How much frustration a ferromagnet on the bilayer checkerboard lattice survives, J = (−0.5, J₂, −1)

Spins 1/2 sit on the infinite bilayer checkerboard lattice. Its 2D cell has four sites (A1 to A4), and A2(−1,0) is A2 shifted by (−1,0) cells. Each cell's 14 bonds form three symmetry classes:
class 1, J₁ = −0.5: A1–A2, A1–A2(−1,0), A1–A2(0,1), A1–A2(−1,1), A3–A4, A3–A4(1,0), A3–A4(0,−1), A3–A4(1,−1) (in a layer, making separate nets)
class 2, J₂ > 0: A1–A1(0,1), A2–A2(1,0), A3–A3(1,0), A4–A4(0,1) (in a layer, making chains)
class 3, J₃ = −1: A1–A4, A2–A3 (rungs, making dimers)
H = Σ J Sᵢ·Sⱼ counts each bond once, with ħ = 1. Bound J₂*, the largest J₂ at which the fully polarized state is a ground state.

Bounds are rounded outwards (lower ones down, upper ones up), and a tiny safety margin can shift even round values. Gaps and percentages come from the printed bounds.

Let p₁, p₂, p₃ average the singlet projector Π = 1/4 − S·S by class. A cell's energy exceeds the polarized state's by 4p₁ − 4J₂p₂ + 2p₃. Three spins obey aΠ₁₂ + bΠ₂₃ ≥ Π₁₃/(1/a + 1/b) for a, b > 0, like conductances in series. The path A1–A2(0,1)–A1(0,1) spans a class-2 bond. Sharing each ferromagnetic coupling among that path's symmetry copies gives 1/2 to each of its two class-1 bonds. So J₂* ≥ 1/(2 × 2) = 1/4.

To test a magnon, tilt the spins by small angles proportional to u = 1, 0, 0, 1 on A1, A2, A3, A4, changing sign with each step along the second axis. A bond's Π is then proportional to (Δu)², and by class Σ(Δu)² is 8 × 1² = 8, 2 × 2² = 8 and 0. So J₂* ≤ (0.5 × 8)/8 = 1/2 = 0.5.

Each of these optimized states lies below the polarized one for J₂ over its entry, by interval arithmetic.
state | J₂* ≤
two magnons over 3000 nearby relative positions, with Bloch phases (180°, 180°) per cell | 0.429
three magnons over 9000 nearby relative positions, with Bloch phases (0°, 0°) per cell | 0.429
four magnons over 12000 nearby relative positions, with Bloch phases (0°, 0°) per cell | 0.428

Spread the coefficients of 4p₁ − 4J₂p₂ + 2p₃ over a cluster to make an operator W, perhaps with added terms whose weights cancel over equivalent places. If W ≥ 0, then summing its symmetry copies shows that no state lies below the polarized one, so J₂* ≥ J₂. Here are six of 48 clusters tried with tuned weights, each the best trade-off of bound and simplicity in its size range, except III, picked as a weaker contrast:
I, a class-1 bond with four of its ten neighbours: A1, A2, A1(0,−1), A2(−1,0), A3, A4
II, A1 with its seven neighbours: A1, A4, A1(0,1), A1(0,−1), A2, A2(−1,0), A2(0,1), A2(−1,1)
III, a tetrahedron with four of its 16 neighbours: A1, A2, A1(0,−1), A2(−1,0), A3, A4, A3(−1,0), A4(0,−1)
IV, a triangle with seven of its 13 neighbours and one further site: A1, A2, A1(0,−1), A2(−1,0), A3, A2(1,0), A4, A4(0,−1), A1(1,0), A1(1,−1), A3(1,0)
V, a square with nine of its 16 neighbours: A1, A4, A4(0,1), A1(0,1), A2(−1,1), A2(0,1), A3(−1,1), A3(0,1), A2(−1,0), A2, A3(−1,0), A3, A1(0,−1)
VI, a class-3 bond with its twelve neighbours: A1, A4, A1(0,1), A1(0,−1), A4(0,1), A4(0,−1), A2, A3, A2(−1,0), A2(0,1), A3(−1,0), A3(0,1), A2(−1,1), A3(−1,1)
The table has the best J₂ at which a search by Newton's method certified each, to 0.001, with the number of free weights in brackets.
cluster | sites | equal weights | tuned weights | added pair terms | added four-site terms | gap relative to 0.428 | seconds
I | 6 | 0.249 | 0.296 (3) | 0.296 (4) | 0.297 (10) | 31% | 0.2
II | 8 | 0.285 | 0.312 (2) | none free | none free | 27% | 0.8
III | 8 | 0.297 | none free | none free | none free | 31% | 0.3
IV | 11 | 0.209 | 0.322 (11) | 0.331 (21) | not run | 23% | 3
V | 13 | 0.313 | 0.330 (15) | 0.337 (33) | not run | 21% | 12
VI | 14 | 0.327 | 0.335 (4) | 0.340 (6) | not run | 21% | 13

At J₂ = 0.33, number the sites of VI from 1 to 14 and share out these weights evenly:
Π, class 1, total 4: 2.6 over 1–7, 1–9, 1–10, 1–13, 2–8, 2–11, 2–12, 2–14; 1.4 over 3–10, 3–13, 4–7, 4–9, 5–12, 5–14, 6–8, 6–11
Π, class 2, total −1.32: −0.82 over 1–3, 1–4, 2–5, 2–6; −0.5 over 7–9, 8–11, 10–13, 12–14
Π, class 3, total 2: 1.12 over 1–2; −0.06 over 3–5, 4–6; 0.94 over 7–8, 9–11, 10–12, 13–14
Interval Cholesky factorization proves W ≥ 0.0076 outside the polarized multiplet, where it vanishes, so J₂* ≥ 0.33. The table's 0.335 comes from a separate certificate at that J₂, with the weights tuned to seven decimals.

The best lower bound is the table's entry for VI with added pair terms, whose certificate isn't printed. So 0.340 ≤ J₂* ≤ 0.428. Cluster VI closes 51% of the distance from 0.25 to 0.428. The softest single magnon found would put the threshold at 0.500, which the state of four magnons proves too high by at least 0.072.